Lower bounds from spin-reflection positivity for a 14-site piece of the square lattice in the attractive Hubbard model

The sites, with one orbital each, lie on a square grid:

 1   2   3   4   5
 6   7   8   9  10  11
            12  13  14

The 19 nearest-neighbour bonds are 1–2–3–4–5, 6–7–8–9–10–11, 12–13–14, 1–6, 2–7, 3–8, 4–9, 5–10, 9–12, 10–13 and 11–14. The Hamiltonian is H = −t Σ hᵢⱼ + U Σ nᵢ↑nᵢ↓, where hᵢⱼ = Σσ (c†ᵢσ cⱼσ + h.c.) hops along a bond. Here t = 1 and U = −8, so energies are in units of t.

E(N) is the lowest energy of this finite lattice model with N electrons. We certify E(4) and its even neighbours.

Bounds are rounded outwards (lower ones down, upper ones up), unless marked ≈. Differences and percentages come from the printed numbers, and errors marked < are rounded up.

Every multiplet of 4 electrons has a state with two of each spin. Its amplitudes form a 91×91 matrix W, indexed by the up and down occupations a and b. H acts as L(W) = TW + WT + D∘W, where T is the one-body operator for two spinless fermions, ∘ multiplies entries and D(a, b) = −8a·b. So D is minus a Gram matrix.

Replacing a Hermitian W by |W| can't raise that term and changes no other, so some lowest state has W₀ ⪰ 0 (Lieb). If W ≻ 0 and L(W) ⪰ eW, then E(4) tr(W₀W) = tr(W₀L(W)) ≥ e tr(W₀W). This matrix form of Barta's bound needs only 91×91 factorizations for 8,281 amplitudes. The one-electron levels are ±2.937, ±2.374, ±1.637, ±1.036, ±0.815, ±0.568 and 0 (twice). W = 1 has L(W) = 2T − 16, so the lowest two give e ≈ 2×(−5.311) − 16 = −26.622. The best determinant found gives −17.80586 and a converged Lanczos vector −18.85128. Errors below are measured from the latter, as shares of the correlation energy between the two, 1.04542.

The matrix exp(−βT) is a number-projected BCS state, and multiplying its entries by exp(−gD), a Gutzwiller factor, keeps it positive. With tr W² = 1 and δ = 10⁻⁷ added to the diagonal, the largest e and the Rayleigh quotient bracket E(4) (a dash is below −100):

β | g = 0 | g = 0.05 | g = 0.1 | g = 0.2 | g = 0.3
0.1 | [−23.1, −17.5] | [−24.1, −17.1] | [−24.9, −16.8] | [−25.8, −16.3] | [−26.3, −16.1]
0.2 | [−20.7, −18.32] | [−22.1, −17.94] | [−23.3, −17.4] | [−24.9, −16.7] | [−25.8, −16.3]
0.3 | [−31, −18.41] | [−20.5, −18.38] | [−21.9, −17.95] | [−24.1, −17.0] | [−25.4, −16.5]
0.5 | [−77, −17.5] | [−24.5, −18.50] | [−19.9, −18.50] | [−22.6, −17.5] | [−24.5, −16.7]
1 | [–, −15.2] | [−37, −17.2] | [−23.3, −18.38] | [−20.8, −18.21] | [−23.0, −17.2]
2 | [–, −13.7] | [−46, −15.7] | [−30, −17.3] | [−23.3, −18.29] | [−23.2, −17.4]

The best lower bound here, at β = 0.5 and g = 0.1, errs by 100%, and the best upper bound, at the same point, by 34%. Lanczos vectors grown from W = 1 needn't be positive, so δ is tuned for their lower bounds.

steps | least eigenvalue of W | δ | E(4) ≥ | error | E(4) ≤ | error
4 | 0.02 | 0.03 | −19.88 | 98% | −18.535 | 30%
8 | −0.02 | 0.03 | −20.36 | 144% | −18.788 | 6.1%
12 | −0.003 | 0.03 | −20.81 | 187% | −18.840 | 1.1%
16 | 0.001 | 0.003 | −19.40 | 52% | −18.8493 | 0.19%
24 | 0.001 | 3×10⁻⁴ | −19.04 | 18% | −18.85116 | 0.011%
32 | 9×10⁻⁴ | 3×10⁻⁴ | −18.934 | 7.9% | −18.85128 | <0.0010%

After 107 Lanczos steps, W's eigenvalues begin 0.558, 0.321, 0.299, 0.268 and 0.223. With δ = 10⁻⁷ it proves −18.85131 ≤ E(4) ≤ −18.85128, in 0.1 s. Other sectors go the same way.

N | size of W | free electrons | E(N) ≥ | E(N) ≤ | E(N) − E(N − 2)
2 | 14 | −5.874 | −9.5722 | −9.5721 | –
4 | 91 | −10.622 | −18.8514 | −18.8512 | [−9.2793, −9.2790]
6 | 364 | −13.896 | −27.8095 | −27.8094 | [−8.9583, −8.9580]
8 | 1001 | −15.968 | −36.5005 | −36.5004 | [−8.6911, −8.6909]

So at N = 4 the next pair costs 0.3207 to 0.3213 more than the last, against 1.474 for free electrons.